Quenched free energy of a disordered gas of trimers on a chain

Rods cover three consecutive sites of an infinite chain without overlapping. A step adds a site, with weight u if a rod starts there or v if it is empty. Steps are independently of type A with (u, v) = (4, 6) or B with (u, v) = (6, 2), with probabilities 4/5 and 1/5. Bound γ = lim ⟨ln Z⟩/N = −βf per step.

Bounds are rounded outwards (lower ones down, upper ones up), and the gaps between them come from the printed numbers.

The state is how many further sites are already covered, 0, 1 or 2. From the old state (row) to the new (column), the transfer matrices are A = [6 0 4; 1 0 0; 0 1 0] and B = [2 0 6; 1 0 0; 0 1 0].

By Jensen, averaging Z itself bounds γ from above: (4/5)A + (1/5)B = [26 0 22; 5 0 0; 0 5 0]/5 has the characteristic polynomial 5λ³ − 26λ² − 22 and top eigenvalue 5.3535, so γ ≤ 1.6778. Multiplying each type's matrix by some c > 0 only adds ⟨ln c⟩ to γ, but can improve this annealed bound (Morita). Annealing shifts the types' frequencies to 0.911 and 0.089, and c = (2, 5) counters that. It gives [58 0 62; 13 0 0; 0 13 0]/5, with eigenvalue 12.1663, and subtracting (4/5) ln 2 + (1/5) ln 5 leaves γ ≤ 1.6223. Such weights on runs of 2, 3 and 4 steps give 1.621964, 1.6218799 and 1.6218746. From below, ln Z is convex in the entries' logarithms, so each entry may be replaced by its geometric mean: [4.8164 0 4.3379; 1 0 0; 0 1 0] has eigenvalue 4.9906, and γ ≥ 1.6075.

End the product of matrices with the column e = (4, 1, 1), which doesn't change γ. A step M after the k steps W multiplies Z by a weighted mean of the ratios of WMe's components to We's, whatever came earlier. So the mean logarithms of the least and greatest ratio bound γ.
k = 0: Ae = (28, 4, 1): 1 to 7; Be = (14, 4, 1): 1 to 4. So ln 1 ≤ γ ≤ (4/5) ln 7 + (1/5) ln 4, or 0.000 ≤ γ ≤ 1.834.
k = 1: AAe = (172, 28, 4): 4 to 7; ABe = (88, 14, 4): 22/7 to 4; BAe = (62, 28, 4): 4 to 7; BBe = (34, 14, 4): 17/7 to 4. So (4/5) ln 4 + (4/25) ln(22/7) + (1/25) ln(17/7) ≤ γ ≤ (4/5) ln 7 + (1/5) ln 4, or 1.327 ≤ γ ≤ 1.834.
k = 2: AAAe = (1048, 172, 28): 262/43 to 7; AABe = (544, 88, 14): 22/7 to 7/2; ABAe = (388, 62, 28): 97/22 to 7; ABBe = (220, 34, 14): 17/7 to 7/2; BAAe = (368, 172, 28): 184/31 to 7; BABe = (200, 88, 14): 22/7 to 7/2; BBAe = (148, 62, 28): 74/17 to 7; BBBe = (92, 34, 14): 17/7 to 7/2. So 1.608 ≤ γ ≤ 1.808.
k = 3: AAAAe = (6400, 1048, 172): 262/43 to 43/7; AAABe = (3320, 544, 88): 22/7 to 415/131; AABAe = (2440, 388, 62): 97/22 to 305/68; AABBe = (1376, 220, 34): 17/7 to 43/17; ABAAe = (2320, 368, 172): 184/31 to 43/7; ABABe = (1256, 200, 88): 22/7 to 314/97; ABBAe = (1000, 148, 62): 74/17 to 50/11; ABBBe = (608, 92, 34): 17/7 to 152/55; BAAAe = (2264, 1048, 172): 262/43 to 283/46; BAABe = (1172, 544, 88): 22/7 to 293/92; BABAe = (944, 388, 62): 97/22 to 118/25; BABBe = (524, 220, 34): 17/7 to 131/50; BBAAe = (904, 368, 172): 184/31 to 43/7; BBABe = (484, 200, 88): 22/7 to 121/37; BBBAe = (464, 148, 62): 74/17 to 116/23; BBBBe = (268, 92, 34): 17/7 to 67/23. So 1.608 ≤ γ ≤ 1.628.

Gaps are relative to the plain annealed bound's excess over the last row's midpoint, 0.0559.
k | sequences | γ ≥ | γ ≤ | gap | time
3 | 16 | 1.608 | 1.628 | 36% | <0.01 s
4 | 32 | 1.612 | 1.623 | 20% | <0.01 s
5 | 64 | 1.6215 | 1.6230 | 2.7% | <0.01 s
6 | 128 | 1.62178 | 1.62238 | 1.1% | <0.01 s
7 | 256 | 1.62178 | 1.62189 | 0.20% | <0.01 s
8 | 512 | 1.621849 | 1.621881 | 0.057% | <0.01 s
10 | 2,048 | 1.6218735 | 1.6218753 | 0.0032% | 0.01 s
12 | 8,192 | 1.621873992 | 1.621874087 | 0.00017% | 0.05 s

The periodic chain AABAA = [3096 304 1920; 492 48 304; 78 8 48] grows at 1.6137 per step, below γ. Long pure stretches, with eigenvalues 6.1072 and 2.7777, give 1.6519, above γ.